Bose–Hubbard model on the zigzag chain at filling 1

Each site of the infinite zigzag chain (short bonds join i to i + 1, and long bonds i to i + 2) holds any number of bosons, n = b†b. A site has 2 short bonds and 2 long bonds.
H = −Σ_short K_ij − ½ Σ_long K_ij + Σ u_i, with K_ij = b_i†b_j + h.c. and u = 5n(n − 1).
Bound e, the lowest energy per site at mean density ⟨n⟩ = 1.

Bounds and percentage ranges are rounded outwards (lower ends down, upper ends up). Gaps and other percentages come from the printed numbers.

Anderson's bound writes H as a sum of overlapping cluster Hamiltonians h, each at least its lowest level. A chemical potential handles the density: replacing u by v = u − 0.2n shifts e by −0.2. Each h conserves N = Σ n, so small N can be diagonalized (levels at or near the minimum are rounded down, to certified floors). For the tail of large N, h is bounded by a sum of one-site floors, since ±K_ij ≤ n_i + n_j.
A short bond has h = −K₁₂ + (1/3)(v₁ + v₂). On |1, 1⟩, |2, 0⟩ (symmetrized) it is [−2/15, −2; −2, 3.2]. For N = 0…2 the lowest levels are 0, −1.067, −1.0701. For whole n the floor is (5/3)n² − (41/15)n ≥ 2n − 46/15 on each end, so h ≥ 2N − 92/15, which is at least −0.1334 from N = 3 on.
A long bond has 1/2 times the h of a short bond.
So e ≥ 0.2 − 1.0701 − 0.5351 ≥ −1.406.

For the star of bonds around a site, let h be 0.65u − 2.28n at the centre, plus the mean of 0.26u − 0.53n − K over its 2 short neighbours, plus the mean of 0.09u + 0.02n − 0.5K over its 2 long neighbours. For N = 0…7 the lowest levels are 0, −2.548, −3.159, −3.508, −3.6352, −3.6347, −3.411, −3.03, and none is below −2.489 from there to N = 10. For whole n the floor is 3.25n² − 7.03n ≥ 0.7n − 4.48 on the centre, 0.65n² − 1.415n ≥ 0.7n − 1.63 on each of 2 tips and 0.225n² − 0.465n ≥ 0.7n − 1.47 on each of 2 tips, so h ≥ 0.7N − 10.68, which is at least −2.98 from N = 11 on. The stars add up to H with u replaced by u − 2.79n, so e ≥ 2.79 − 3.6352 ≥ −0.846.

Trial states bound e from above. The best Gutzwiller product of one-site states that was found has probabilities P(0), P(1), … ≈ 0.125, 0.754, 0.118, 0.003, <0.001, … with |⟨b⟩| = 0.76. From its unrounded amplitudes, on-site energy 1.274 and hopping −1.741 give e ≤ −0.467. Products of clusters of 2 sites, holding 1/2 of the short bonds, give −0.519. Matrix-product states of bond dimension 2, 4, 8 and 12 give −0.624, −0.704, −0.717 and −0.718.

In the table, a cluster's bonds first have equal weights within a class, each with its share of its ends. Then each u, n and bond gets its own weight. The chemical potential is optimized for every entry. Sectors up to the listed N (lower for a row's smaller clusters) are certified one by one, on symmetric states, which hold the lowest level by Perron–Frobenius. A double star is a bond and every bond that touches it. A star's rim is the bonds among its tips. 'With all neighbours' adds every adjacent site, and all bonds among them. An asterisk means that the tail's floor is reached, so a higher N could do better. Gaps from the reweighted bounds to −0.718 are relative to T = 1.64, the size of the hopping energy in the matrix-product state.
clusters | sites | N ≤ | states in the largest sector | e ≥ (equal) | e ≥ (reweighted) | gap | seconds
bonds | 2, 2 | 24 | 13 | −1.406 | −1.406 | 42% | 0.2
triangles | 3 | 6 | 16 | −1.080 | −1.080 | 22% | 0.08
two triangles on one bond | 4 | 8 | 85 | −0.942 | −0.925 | 13% | 0.2
stars | 5 | 9 | 245 | −0.879 | −0.845 | 7.7% | 0.4
stars with their rims | 5 | 9 | 365 | −0.875 | −0.842 | 7.6% | 0.5
6 consecutive sites | 6 | 13 | 4284 | −0.840 | −0.802 | 5.1% | 2
double stars | 6, 7 | 15 | 27192 | −0.827 | −0.780 | 3.8% | 16
triangles with all neighbours | 7 | 15 | 27192 | −0.818 | −0.777 | 3.6% | 14
bonds with all neighbours | 6, 7 | 15 | 27192 | −0.828 | −0.778 | 3.7% | 17
8 consecutive sites | 8 | 17 | 173052 | −0.803 | −0.762* | 2.7% | 160

For the 8 consecutive sites, leaving the weights of n, of u or of the bonds unoptimized gives −0.787, −0.800 or −0.799. With all weights free, also making equivalent sites agree on every P(n) up to n = 4 is inconclusive, as that search ended with a weaker bound. Thus −0.762 ≤ e ≤ −0.718, and the Gutzwiller bound is too high by 15% to 18% of T.

With the hopping scaled by s, using reweighted 6 consecutive sites:
s | e ≥ | Gutzwiller e ≤ | its largest |⟨b⟩|
1/4 | −0.036 (limited by the tail) | 0.000 | 0
1/2 | −0.160 (limited by the tail) | 0.000 | 0
3/4 | −0.411 | −0.106 | 0.59
5/4 | −1.303 | −0.949 | 0.83
3/2 | −1.872 | −1.499 | 0.87
2 | −3.122 | −2.709 | 0.92
As e is concave in s, the true hopping energy at s = 1 is at least (−1.872 + 0.718)/0.5 = −2.308 and at most (−0.718 + 0.411)/0.25 = −1.228.